Ground-state phase diagram of the Ising model on the hcp lattice

The infinite hcp lattice consists of the integer points (x, y, z) with x − y ≡ 0 mod 3 for even z and x − y ≡ 1 mod 3 for odd z, with metric R² = x² + xy + y² + 2z². Each site has a spin σ = ±1, and H = Σ J σᵢσⱼ, counting each pair once, with couplings labelled by symmetry class.

class | R² | example | pairs per site
1 | 3 | (0,0,0) to (1,1,0), Δz = 0 | 3
1′ | 3 | (0,0,0) to (1,0,1), Δz = ±1 | 3

Bound the ground-state energy per site, E₀, for all real J₁ and J₁′.

With spatial averages C = ⟨σᵢσⱼ⟩, the energy per site is E = 3J₁C₁ + 3J₁′C₁′. An inequality that holds in every state of a small cluster can be averaged over all the cluster's symmetry images. That makes it a linear constraint on these moments in any configuration, periodic or not. Below, a, b, c, … are the values on a cluster's sites, in order, and brackets give the classes of their pairs.

On the equilateral triangle a (0,0,0), b (1,1,0), c (1,0,1) [ab in class 1; ac, bc in 1′], ⟨(a+b−c)²⟩ = 3 + 2C₁ − 4C₁′ ≥ 1, as the sum is odd, so L₁ = 1 + C₁ − 2C₁′ ≥ 0.
On the sites of L₁, (a+b+c)² ≥ 1 gives L₂ = 1 + C₁ + 2C₁′ ≥ 0.
On the equilateral triangle a (0,0,0), b (1,1,0), c (−1,2,0) [all pairs in class 1], (a+b+c)² ≥ 1 gives L₃ = 1 + 3C₁ ≥ 0.

These, with the obvious 1 − C₁ ≥ 0, enclose a polygon with 4 vertices. As E is linear, its least value at a vertex bounds E₀ from below.

vertex | k with Lₖ = 0 | C₁ | C₁′ | E
I | 1 | 1 | 1 | 3J₁ + 3J₁′
II | 2 | 1 | −1 | 3J₁ − 3J₁′
III | 1, 3 | −1/3 | 1/3 | J₁′ − J₁
IV | 2, 3 | −1/3 | −1/3 | −J₁ − J₁′

Periodic structures realize these:
I: σ = +1 everywhere.
II: σ = −1 only where z ≡ 0 mod 2 (2-site cell).
III: σ = −1 only where x + y + z ≡ 0 mod 2 (4-site cell).
IV: σ = −1 only where x + y ≡ 0 mod 2 (4-site cell, B19 order).

As all 4 are realized, the bound is always exact. A realized vertex is a ground state wherever no adjacent vertex (in brackets) is lower:
I: J₁′ ≤ 0 (II), 2J₁ + J₁′ ≤ 0 (III).
II: J₁′ ≥ 0 (I), J₁′ ≥ 2J₁ (IV).
III: 2J₁ + J₁′ ≥ 0 (I), J₁′ ≤ 0 (IV).
IV: 2J₁ ≥ J₁′ (II), J₁′ ≥ 0 (III).

The last table starts from the box in which each moment has its own range, and admits the Lₖ by cluster size. It counts the region's vertices and those that a structure realizes. The searches whose results were kept took 0.7 s.

inequalities | vertices | realized | relative area
none | 4 | 2 | 2.25
up to 3 sites | 4 | 4 | 1.00